Is there a complete gap above band 6 of a body-centred cubic lattice with space group I4̄3d?

An atom in the infinite continuum has H = −∇² + V with

V = −8 (cos 2x sin y cos z + cyclic).

Lengths are in units of a/2π and energies of (2πħ/a)²/2m, for a cube of side a. Reciprocal vectors G = (h, j, l) have integer entries with h + j + l even, and |G|² = h² + j² + l². Bound Δ = min E₇(k) − max E₆(k), over the whole Brillouin zone of the primitive cell. “+ cyclic” adds the two images, under x → y → z → x, of all the terms before it in its sum.

Bounds are rounded outwards (lower ones down, upper ones up), and squared distances are rounded up. Percentages and bounds on Δ come from the printed numbers, unless marked “before rounding” or “by slope”.

Term by term V ≥ −(8×3) = −24, and subdividing the cell proves V ≥ v = −11.4. Treated as separate oscillators (uncertified), the wells give Δ ≈ 1.4.

well at (in units of π) | per primitive cell | V | curvatures κ | quanta √(2κ) | lowest level
(1/4, 1, 1/2) | 6 | −11.3 | 11.3, 28.3, 28.3 | 4.75, 7.52, 7.52 | −1.4
(0.13, 0.13, 0.13) | 8 | −6.0 | 2.00, 2.00, 32.0 | 2.00, 2.00, 8.00 | 0

Symmetry and time reversal leave 1/48 of the zone, a tetrahedron with corners Γ = (0, 0, 0), N = (1/2, 1/2, 0), P = (1/2, 1/2, 1/2) and H = (1, 0, 0), where |k|² ≤ 1. Plane waves up to a cutoff give upper bounds. On the rest H(k) ≥ d(G) = (|G| − |k|max)² − 11.4. If every d exceeds 0.2, subtracting Σ V|G⟩⟨G|V/(d − 0.2) over them (Schur) gives a lower matrix, whose levels below 0.2 are lower bounds at every k. Where a coarse search puts the edges, the two matrices give:

G² up to | waves | least d | E₆ at P | E₇ at Γ
4 | 19 | (√6 − 1.00)² − 11.4 ≈ −9.3 | ≤ 0.76, no lower bound | ≤ 0.01, no lower bound
10 | 79 | (√12 − 1.00)² − 11.4 ≈ −5.3 | ≤ −1.71, no lower bound | ≤ 0.01, no lower bound
16 | 141 | (√18 − 1.00)² − 11.4 ≈ −0.9 | ≤ −2.21, no lower bound | ≤ −0.71, no lower bound
26 | 321 | (√30 − 1.00)² − 11.4 ≈ 8.6 | [−2.593, −2.498] | [−0.874, −0.829]
34 | 429 | (√36 − 1.00)² − 11.4 ≈ 13.6 | [−2.544, −2.520] | [−0.851, −0.840]

With 429 waves, the symmetry points and corners show that Δ ≤ −0.84 + 2.55 = 1.71:

k | levels for V = 0 | lower bands, roughly | E₆ | E₇
Γ | 0, 2 (×12) | −3.3, −2.8, −2.8, −2.8, −2.5 | [−2.56, −2.54] | [−0.86, −0.84]
N | 1/2 (×2), 3/2 (×4), 5/2 (×4) | −3.0, −3.0, −2.8, −2.8, −2.6 | [−2.60, −2.57] | [−0.50, −0.47]
P | 3/4 (×4), 11/4 (×12) | −2.9, −2.9, −2.9, −2.9, −2.5 | [−2.55, −2.52] | [−0.37, −0.35]
H | 1 (×6), 3 (×8) | −2.8, −2.8, −2.8, −2.8, −2.8 | [−2.85, −2.81] | [0.03, 0.07]

In between, use that H(k) − |k|² is affine in k. Cut the domain into eight cells and freeze the six lowest states of each centre. Their top Ritz value is at least E₆ and convex in k, so the corners prove E₆ ≤ −2.39:

corners (worst 6 cells) | top Ritz value there
(1/2, 1/4, 1/4), N, P, (3/4, 1/4, 1/4) | −2.53, −2.46, −2.39, −2.53
(1/4, 1/4, 1/4), N, P, (1/2, 1/4, 1/4) | −2.48, −2.47, −2.40, −2.52
Γ, (1/4, 1/4, 0), (1/4, 1/4, 1/4), (1/2, 0, 0) | −2.42, −2.52, −2.48, −2.44
(1/2, 0, 0), N, (3/4, 1/4, 1/4), (3/4, 1/4, 0) | −2.47, −2.43, −2.55, −2.62
(1/2, 0, 0), N, (1/2, 1/4, 1/4), (3/4, 1/4, 1/4) | −2.47, −2.44, −2.52, −2.54
(1/4, 1/4, 0), N, (1/4, 1/4, 1/4), (1/2, 0, 0) | −2.52, −2.47, −2.47, −2.45

For E₇, cut the domain afresh, and in each cell add to the lower matrix a large multiple of the projector on the centre's six lowest states. That has rank six, so the least eigenvalue μ is still at most E₇. For any point c, μ − |k − c|² is concave in k, so its least value at the corners bounds the whole cell. With rounded entries this gives E₇ ≥ −0.87:

corners (worst 6 cells) | μ there | c | squared distance to c | least difference
Γ, (1/8, 1/8, 0), (1/8, 1/8, 1/8), (1/8, 0, 0) | −0.86, −0.83, −0.82, −0.85 | (0.02, 0, 0) | 0.01, 0.03, 0.05, 0.02 | −0.87
(1/8, 0, 0), (1/8, 1/8, 0), (1/8, 1/8, 1/8), (1/4, 0, 0) | −0.84, −0.83, −0.82, −0.81 | (0.12, 0.02, 0.02) | 0.01, 0.02, 0.03, 0.02 | −0.85
(1/8, 1/8, 0), (1/4, 1/4, 0), (1/8, 1/8, 1/8), (1/4, 0, 0) | −0.83, −0.76, −0.82, −0.81 | (0.15, 0.1, 0.02) | 0.01, 0.04, 0.02, 0.03 | −0.84
(1/8, 1/8, 1/8), (1/4, 1/4, 0), (1/4, 1/4, 1/4), (1/4, 0, 0) | −0.82, −0.76, −0.72, −0.82 | (0.19, 0.06, 0.06) | 0.02, 0.05, 0.08, 0.02 | −0.84
(1/4, 0, 0), (1/4, 1/4, 0), (1/4, 1/4, 1/4), (1/2, 0, 0) | −0.81, −0.77, −0.74, −0.67 | (0.25, 0.05, 0.05) | 0.01, 0.05, 0.08, 0.07 | −0.82
(1/4, 1/4, 0), N, (1/4, 1/4, 1/4), (1/2, 0, 0) | −0.76, −0.54, −0.74, −0.68 | (0.3, 0.2, 0.08) | 0.02, 0.14, 0.04, 0.09 | −0.78

Conversely, E₆ ≥ −2.544 at P and E₇ ≤ −0.840 at Γ, so Δ ≤ 1.704. The slack is the distance to that, as a share of its size. Now bisect the worst cell repeatedly, each half keeping its parent's bound if that is better. Here the corner values and distances aren't rounded. For comparison, the last column uses only that √(E + 11.4) has slope at most 1 in k, with at least as many cells.

cells | max E₆ ≤ | min E₇ ≥ | Δ ≥ | slack | time | Δ ≥, by slope
1 + 1 | −2.12 | −1.05 | 1.07 | 37% | 0.6 s | −5.20
8 + 8 | −2.39 | −0.86 | 1.53 | 10% | 7.0 s | −1.81
40 + 8 | −2.500 | −0.859 | 1.641 | 3.7% | 11 s | −0.40
200 + 8 | −2.520 | −0.859 | 1.661 | 2.5% | 34 s | 0.52

So 1.661 ≤ Δ ≤ 1.704, and the gap is complete. Before rounding, the cutoff's uncertainty in the two levels behind the upper bound makes up 79% of this interval. Discarding the cells whose bounds rule them out puts the minimum within 0.26 of Γ, up to symmetry. The oscillator estimate is about 0.82 to 0.84 times the gap.

The same proof at other depths gives:

V scaled by | max E₆ | min E₇ | Δ
0.25 | [1.81, 1.83] | [1.71, 1.72] | [−0.12, −0.09]
0.5 | [0.55, 0.57] | [1.04, 1.05] | [0.47, 0.50]
0.75 | [−0.92, −0.91] | [0.16, 0.17] | [1.07, 1.09]
1 | [−2.544, −2.520] | [−0.859, −0.840] | [1.661, 1.704]

The gap opens between 0.25 and 0.5 times this depth.